Proving Temple's hypothesis for ¹A₁′, ³E′ and ¹E′ in He₃⁴⁺ (equilateral triangle, R = 2 bohr)

Two electrons move in the continuum around fixed nuclei: He(1), He(2) and He(3) form an equilateral triangle of side R, where R = 2. In atomic units Ĥ = h₁ + h₂ + 1/r₁₂, with h = −∇²/2 − 2/r_He(1) − 2/r_He(2) − 2/r_He(3). Energies omit the nuclear repulsion, 3·4/2 = 6. The point group is D3h, with He(1) at (1.15, 0, 0), He(2) at (−0.58, 1.00, 0) and He(3) at (−0.58, −1.00, 0). In each of the sectors ¹A₁′ (totally symmetric), ³E′ (transforming like x) and ¹E′, the levels are E₀ ≤ E₁ ≤ …, with each multiplet counted once. How much repulsion must a bound on E₁ keep for Temple's inequality to bound E₀?

Bounds are rounded outwards (lower ones and ρ down, upper ones up). Gaps and widths come from the printed numbers, and the gaps are rounded up.

For a normalized ψ of K symmetrized correlated Gaussians, λ = ⟨Ĥ⟩ is an upper bound and r = (Ĥ − λ)ψ is the residual. If λ < ρ ≤ E₁, then (Ĥ − E₀)(Ĥ − ρ) ≥ 0, which gives Temple's E₀ ≥ λ − ‖r‖²/(ρ − λ). Even with half its kinetic energy, h is certified to stay above −6.9. So with T the electrons' kinetic energy and any s > 0, Ĥ + c ≥ (T + s)/2 for c = 13.8 + s/2. Dividing the product by Ĥ + c discounts the residual's short wavelengths, and gives the weighted bound E₀ ≥ λ − μ(ρ + c)/(ρ − λ) for a certified μ ≥ 2⟨r|(T + s)⁻¹|r⟩. Both norms are rounded up far enough to cover the rounding of λ.

The states of h below −1.5 are counted by the eigenvalues above 1 of its Birman–Schwinger kernel. Expanding that in 1518 Sturmians, with a bound on the rest, shows that eigenvalue number 13 is at most 0.938, so there are only 12: 3×a₁′ + 3×e′ + a₂″ + e″. Gaussian orbitals |i⟩ approximate those, and a₂″ + 3×a₁′ + a₂′ + 3×e′ + e″ more, marked °, allow for correlation. Bounds on their residuals prove h ≥ Σ eᵢ|i⟩⟨i| − 1.5(1 − P), where P projects on all 25. These are the main ones used below, with their radius about the centre of charge and their e:

orbital | √⟨r²⟩ | e
1a₁′ | 1.21 | −4.389
1e′ | 1.39 | −3.784
2a₁′ | 2.01 | −2.064
2e′ | 2.0 | −2.052
3a₁′ | 2.3 | −1.833
3e′ | 2.9 | −1.600
4a₁′° | 1.8 | −1.211
1a₂′° | 1.8 | −1.081
4e′° | 2.3 | −0.952
6e′° | 2.2 | −0.532

Without repulsion a configuration has its bare energy, the sum of its e. A state with an electron outside P is only known to lie above −4.389 − 1.5 = −5.889, a ceiling on every bound from these orbitals. Bazley's projection restores part of the repulsion: by Cauchy–Schwarz, 1/r₁₂ is at least the operator that is (Q r₁₂ Q)⁻¹ on a set Q of configurations and 0 elsewhere, so that replacement lowers every level. A bound is set either by an eigenvalue of the matrix inside Q or by something left outside. Q starts from the lowest two configurations. Each later step adds the lowest one outside if that holds the bound down, and otherwise the one that gains most at that step. The first few give a certificate: with their bare energies D on a diagonal and a rounded matrix M ≥ Q r₁₂ Q, completing squares in D + M⁻¹ − x leaves as many negative ones as there are eigenvalues below x. That is done with the exact M⁻¹ and shown rounded, without terms under 0.0005, and rounding M and x can leave it a little below the table's row for the same configurations. The conclusions use each table's last row, and not these short certificates. Each table also shows how far below λ the two bounds on E₀ fall with that ρ, rounded up.

¹A₁′ has 6·7/2 (a₁′⊗a₁′) + 6·7/2 (e′⊗e′) + 2·3/2 (a₂″⊗a₂″) + 2·3/2 (e″⊗e″) + 1·2/2 (a₂′⊗a₂′) = 49 configurations. With K = 128 (25 s), λ = −8.0482108, ‖r‖² = 0.0708, s = 2, c = 14.8 and μ = 2.44×10⁻⁶.

added to Q | its bare energy | ρ set by | ρ | ρ − λ | Temple gap | weighted gap
nothing |  | (1e′)² | −7.568 | 0.4802108 | 0.148 | 0.0000368
(1a₁′)² | −4.389 − 4.389 = −8.778 | (1e′)² | −7.568 | 0.4802108 | 0.148 | 0.0000368
(1e′)² | −3.784 − 3.784 = −7.568 | Q's matrix | −6.757 | 1.2912108 | 0.0549 | 0.0000152
1e′ 3e′ | −3.784 − 1.600 = −5.384 | Q's matrix | −6.744 | 1.3042108 | 0.0543 | 0.0000151
1e′ 2e′ | −3.784 − 2.052 = −5.836 | Q's matrix | −6.733 | 1.3152108 | 0.0539 | 0.0000150
1e′ 6e′° | −3.784 − 0.532 = −4.316 | Q's matrix | −6.723 | 1.3252108 | 0.0535 | 0.0000149
1a₁′ 3a₁′ | −4.389 − 1.833 = −6.222 | Q's matrix | −6.715 | 1.3332108 | 0.0532 | 0.0000148
all 49 |  | Q's matrix | −6.632 | 1.4162108 | 0.0500 | 0.0000141

Dropping the repulsion already gives ρ > λ. For the first three, with x = −6.745:

rows of M | rows of M⁻¹, to four decimals | diagonal of D + M⁻¹ − x
1.570  −0.497  −0.036 | 0.7165  0.2490  0.0337 | −1.3165
−0.497  1.464  −0.251 | 0.2490  0.7810  0.0782 | −0.0420
−0.036  −0.251  2.621 | 0.0337  0.0782  0.3895 | 1.7505

The quadratic form is about 1.750(v₃ + 0.019v₁ + 0.045v₂)² − 1.317(v₁ − 0.188v₂)² + 0.0010v₂². Outside Q nothing is below 1a₁′ 2a₁′ at −6.453, so E₁ ≥ −6.745, against the table's −6.744.

³E′ has 6·6 (a₁′⊗e′) + 6·5/2 (e′⊗e′) + 6·1 (e′⊗a₂′) + 2·2 (a₂″⊗e″) + 2·1/2 (e″⊗e″) = 62 configurations. With K = 256 (110 s), λ = −7.64217214, ‖r‖² = 0.0630, s = 2, c = 14.8 and μ = 9.84×10⁻⁷.

added to Q | its bare energy | ρ set by | ρ | ρ − λ | Temple gap | weighted gap
nothing |  | 1a₁′ 2e′ | −6.441 | 1.20117214 | 0.0525 | 0.00000685
1a₁′ 1e′ | −4.389 − 3.784 = −8.173 | 1a₁′ 2e′ | −6.441 | 1.20117214 | 0.0525 | 0.00000685
1a₁′ 2e′ | −4.389 − 2.052 = −6.441 | 1a₁′ 3e′ | −5.989 | 1.65317214 | 0.0382 | 0.00000525
1a₁′ 3e′ | −4.389 − 1.600 = −5.989 | Q's matrix | −5.984 | 1.65817214 | 0.0380 | 0.00000524
1a₁′ 4e′° | −4.389 − 0.952 = −5.341 | Q's matrix | −5.970 | 1.67217214 | 0.0377 | 0.00000520
1e′ 1a₂′° | −3.784 − 1.081 = −4.865 | Q's matrix | −5.965 | 1.67717214 | 0.0376 | 0.00000519
1e′ 4a₁′° | −3.784 − 1.211 = −4.995 | Q's matrix | −5.962 | 1.68017214 | 0.0375 | 0.00000518
all 62 |  | Q's matrix | −5.948 | 1.69417214 | 0.0372 | 0.00000515

Dropping the repulsion already gives ρ > λ. For the first three, with x = −5.987:

rows of M | rows of M⁻¹, to four decimals | diagonal of D + M⁻¹ − x
2.05  −0.06  −0.22 | 0.4920  0.0113  0.0362 | −1.6940
−0.06  2.20  0.13 | 0.0113  0.4560  −0.0193 | 0.0020
−0.22  0.13  2.95 | 0.0362  −0.0193  0.3425 | 0.3405

The quadratic form is about −1.694(v₁ − 0.007v₂ − 0.021v₃)² + 0.341(v₃ − 0.056v₂)² + 0.0010v₂². Outside Q nothing is below the ceiling at −5.889, so E₁ ≥ −5.987, against the table's −5.984.

¹E′ has 6·6 (a₁′⊗e′) + 6·7/2 (e′⊗e′) + 6·1 (e′⊗a₂′) + 2·2 (a₂″⊗e″) + 2·3/2 (e″⊗e″) = 70 configurations. With K = 256 (110 s), λ = −7.3745185, ‖r‖² = 0.0703, s = 2, c = 14.8 and μ = 1.61×10⁻⁶.

added to Q | its bare energy | ρ set by | ρ | ρ − λ | Temple gap | weighted gap
nothing |  | (1e′)² | −7.568 | −0.1934815 | no bound | no bound
1a₁′ 1e′ | −4.389 − 3.784 = −8.173 | Q's matrix | −7.427 | −0.0524815 | no bound | no bound
(1e′)² | −3.784 − 3.784 = −7.568 | Q's matrix | −6.857 | 0.5175185 | 0.136 | 0.0000248
1e′ 3e′ | −3.784 − 1.600 = −5.384 | Q's matrix | −6.848 | 0.5265185 | 0.134 | 0.0000244
1e′ 3a₁′ | −3.784 − 1.833 = −5.617 | Q's matrix | −6.840 | 0.5345185 | 0.132 | 0.0000240
1a₁′ 2e′ | −4.389 − 2.052 = −6.441 | Q's matrix | −6.833 | 0.5415185 | 0.130 | 0.0000237
1e′ 6e′° | −3.784 − 0.532 = −4.316 | Q's matrix | −6.827 | 0.5475185 | 0.129 | 0.0000235
all 70 |  | Q's matrix | −6.750 | 0.6245185 | 0.113 | 0.0000208

In this order it takes two configurations to lift ρ above λ. For the first three, with x = −6.849:

rows of M | rows of M⁻¹, to four decimals | diagonal of D + M⁻¹ − x
1.340  −0.473  0.036 | 0.8234  0.2196  0.0134 | −0.5006
−0.473  1.793  −0.316 | 0.2196  0.6269  0.0641 | −0.0921
0.036  −0.316  2.967 | 0.0134  0.0641  0.3437 | 1.8087

The quadratic form is about 1.809(v₃ + 0.007v₁ + 0.035v₂)² − 0.501(v₁ − 0.438v₂)² + 0.0016v₂². Outside Q nothing is below 1a₁′ 2e′ at −6.441, so E₁ ≥ −6.849, against the table's −6.848.

Below, E₀ is enclosed by λ and the smallest gap. Separate Ritz calculations bound E₁ from above. The width of E₀'s enclosure is given relative to the ionization energy (the ion's ground energy, from a separate trial function, less this level's upper bound: −4.389 + 8.048 = 3.659 for ¹A₁′, −4.389 + 7.642 = 3.253 for ³E′, −4.389 + 7.374 = 2.985 for ¹E′).

sector | leading configurations of E₀ → E₁ (uncertified) | E₀ | width | E₁ | E₁ − E₀
¹A₁′ | (1a₁′)² (94%) → (1e′)² (88%) | [−8.0482249, −8.0482108] | 0.00039% | [−6.632, −6.548] | [1.416, 1.501]
³E′ | 1a₁′ 1e′ (over 99%) → 1a₁′ 2e′ (97%) | [−7.64217729, −7.64217214] | 0.00016% | [−5.948, −5.933] | [1.694, 1.710]
¹E′ | 1a₁′ 1e′ (74%) → (1e′)² (70%) | [−7.3745393, −7.3745185] | 0.00070% | [−6.75, −6.681] | [0.624, 0.694]

The second Ritz value of ψ's Gaussians, −5.899 in ³E′, is above E₁ and would be a false ρ. The lowest triplet is ³E′, as the same methods give ³A₂′ ≥ −7.067, ³A₂″ ≥ −6.282, ³A₁′ ≥ −5.966 and at least −5.889 in every other sector.